Weighted clusters for the spin-1/2 Heisenberg model on a five-coordinated tetragonal net, J = (1, 0.3, 0.2)

Spins 1/2 sit on an infinite five-coordinated tetragonal net. Its 3D cell has eight sites (A1 to A8), and A6(0,−1,−1) is A6 shifted by (0,−1,−1) cells. Each cell's 20 bonds form three symmetry classes:
class 1, J₁ = 1: A1–A4, A2–A6(0,−1,−1), A3–A8(−1,0,0), A5–A7(−1,−1,0) (making dimers)
class 2, J₂ = 0.3: A1–A2, A1–A3, A2–A5, A3–A5, A4–A6, A4–A8, A6–A7, A7–A8 (making squares)
class 3, J₃ = 0.2: A1–A1(0,0,1), A2–A2(0,0,1), A3–A3(0,0,1), A4–A4(0,0,1), A5–A5(0,0,1), A6–A6(0,0,1), A7–A7(0,0,1), A8–A8(0,0,1) (making chains)
H = Σ J Sᵢ·Sⱼ counts each bond once, with ħ = 1. Bound the ground-state energy per site, e.

Bounds are rounded outwards (lower ones down, upper ones up), and a tiny safety margin can shift even round values. Gaps and percentages come from the printed numbers.

Let c₁, c₂, c₃ be the means of ⟨S·S⟩ over each class. Then e = 0.5 c₁ + 0.3 c₂ + 0.2 c₃. Adding angular momenta shows c₁ + c₂ ≥ −1 on a two-arm star (A1, A2, A4) and c₁ + c₃ ≥ −1 on a two-arm star (A1, A4, A1(0,0,1)). Multiplying by 0.3 and 0.2 and summing gives e ≥ −0.5000.

Any state bounds e from above. These repeat a unit along the given cell vectors, perhaps with commuting or disjoint gates on top, so that interval arithmetic can evaluate them on the infinite lattice.
optimized unit | repeated by | e ≤
16 unentangled spins | (1,0,0) (0,1,0) (0,0,2) | −0.2203
16 spins with 40 commuting gates exp(−iθSᶻSᶻ), one a bond, in local axes | (1,0,0) (0,1,0) (0,0,2) | −0.375 + 10⁻⁶
one 16-site cluster | (1,0,0) (0,1,0) (0,0,2) | −0.3838
one 16-site cluster joined by four 4-site gates | (1,0,0) (0,1,0) (0,0,2) | −0.3838

For Anderson's cluster bound, spread one cell's total couplings, 4 for c₁, 2.4 for c₂ and 1.6 for c₃, over the matching terms in a cluster, to make an operator W. Averaged over its symmetry copies, ⟨W⟩ = 8e in the ground state, so e ≥ λ/8 for its lowest eigenvalue λ. The weights can be tuned, and other terms added with weights that cancel over equivalent places, since neither changes that average. These are six of 50 clusters tried with tuned weights, each the best trade-off of bound and simplicity in its size range, except V, picked as a weaker contrast:
I, A1 with its five neighbours and one further site: A1, A1(0,0,−1), A1(0,0,1), A4, A4(0,0,−1), A2, A3
II, A1 with its five neighbours and three further sites: A1, A1(0,0,−1), A1(0,0,1), A4, A4(0,0,−1), A2, A3, A2(0,0,−1), A3(0,0,−1)
III, a square with seven of its twelve neighbours: A1, A4, A4(0,0,1), A1(0,0,1), A1(0,0,2), A4(0,0,2), A4(0,0,−1), A2(0,0,1), A3(0,0,1), A2, A3
IV, A1 with its five neighbours and seven further sites: A1, A1(0,0,−1), A1(0,0,1), A4, A2, A3, A5, A4(0,0,−1), A4(0,0,1), A2(0,0,1), A3(0,0,1), A2(0,0,−1), A3(0,0,−1)
V, A1 with its five neighbours and seven further sites: A1, A1(0,0,−1), A1(0,0,1), A4, A2, A3, A5, A4(0,0,−1), A2(0,0,1), A3(0,0,1), A5(0,0,1), A2(0,0,−1), A3(0,0,−1)
VI, a class-2 square with its twelve neighbours: A1, A2, A5, A3, A1(0,0,−1), A2(0,0,1), A3(0,0,1), A5(0,0,−1), A1(0,0,1), A2(0,0,−1), A3(0,0,−1), A5(0,0,1), A4, A8(−1,0,0), A6(0,−1,−1), A7(−1,−1,0)

The table has certified lower bounds on e, with the number of free weights in brackets. The gap is from a row's best bound to the best trial state's energy, relative to that energy's magnitude, 0.3838.
cluster | sites | bonds by class | equal weights | tuned weights | added pair terms | added four-site terms | gap | seconds
I | 7 | 2+2+3 | −0.4429 | −0.4206 (3) | −0.4192 (4) | none free | 9.2% | <0.1
II | 9 | 2+4+5 | −0.4596 | −0.4179 (5) | −0.4153 (9) | −0.4153 (18) | 8.2% | 0.3
III | 11 | 3+4+7 | −0.4569 | −0.4158 (8) | −0.4134 (19) | −0.4133 (105) | 7.7% | 23
IV | 13 | 3+8+8 | −0.4624 | −0.4142 (10) | −0.4070 (28) | not run | 6.0% | 3
V | 13 | 2+10+8 | −0.5036 | −0.4179 (10) | −0.4081 (30) | not run | 6.3% | 7
VI | 16 | 4+12+8 | −0.4845 | −0.4093 (2) | −0.4086 (5) | not run | 6.5% | 21
On IV, tuned weights close 61% of the gap from −0.4624 and added pair terms 9.2%.

Number the sites of VI from 1 to 16. Each row's terms share its weight evenly.
for | terms | equal weight | mean in a ground state of that W | tuned weight
c₁ | 1–13, 2–15, 3–16, 4–14 | 4 | −0.731 | 4
c₂ | 1–2, 1–4, 2–3, 3–4 | 0.8 | −0.050 | 2.5
c₂ | 5–10, 5–11, 6–9, 6–12, 7–9, 7–12, 8–10, 8–11 | 1.6 | −0.491 | −0.1
c₃ | 1–5, 2–6, 3–8, 4–7 | 0.8 | −0.079 | 0.8
c₃ | 1–9, 2–10, 3–12, 4–11 | 0.8 | −0.079 | 0.8
Equal weights let c₂ be −0.491 on 5–10 but −0.050 on the equivalent 1–2. Tuning gives these two terms the weights −0.013 and 0.63, and both means become −0.166 in a mixture of the tuned W's lowest states. For total Sᶻ = 0, 1, 2, 3, 4, W's lowest levels are −3.2746, −3.2724, −3.2700, −3.2660, −3.2619, and no other sector goes below the least of them. With these rounded weights, interval Cholesky factorization proves W ≥ −3.2747, so e ≥ −0.4094. The table's −0.4093 comes from a separate certificate, with the weights tuned to seven decimals.

That optimum still tells apart operators that the lattice makes equivalent. Added terms equalize the set below, the best of up to four tried, using two of the three further free weights.
added terms | mean beforehand | weight
S·S on 1–3, 2–4 | 0.079 | −0.04
S·S on 5–8, 6–7 | 0.243 | 0.02
S·S on 9–12, 10–11 | 0.243 | 0.02
The five earlier weights are now 4, 2.5, −0.1, 0.8, 0.8. With this rounding, W ≥ −3.2685, so e ≥ −0.4086, a gain of 0.0008.

The best lower bound is the table's entry for IV with added pair terms, whose certificate isn't printed. So −0.4070 ≤ e ≤ −0.3838, which is 0.1635 to 0.1867 below the unentangled state's −0.2203.
uncertified mean | optimum of cluster IV | best trial state | difference × coefficient in e
c₁ | −0.6629 | −0.7302 | −0.0337
c₂ | −0.1681 | −0.0326 | 0.0407
c₃ | −0.1253 | −0.0446 | 0.0161
The last column adds up to 0.0231, which differs from cluster IV's gap of 0.0232 owing to rounding.

Retuning cluster IV, without added terms, at other values of J₃ gives these bounds, beside its uncertified means:
J₃ | e ≥ | c₁ | c₂ | c₃
−0.4 | −0.4366 | −0.63 | −0.20 | 0.15
−0.2 | −0.4107 | −0.67 | −0.18 | 0.10
0 | −0.4001 | −0.70 | −0.17 | 0.00
0.4 | −0.4564 | −0.56 | −0.23 | −0.26
0.6 | −0.5163 | −0.50 | −0.23 | −0.33
1 | −0.6648 | −0.40 | −0.20 | −0.40
Used as a trial state at another J₃, the original ground state has energy e + (c₃)(J₃ − 0.2), which can't be below that row's bound. Since e ≤ −0.3838, J₃ = 0.6 gives c₃ ≥ (−0.5163 + 0.3838)/0.4 ≥ −0.332 and J₃ = −0.2 gives c₃ ≤ (−0.4107 + 0.3838)/(−0.4) ≤ 0.068.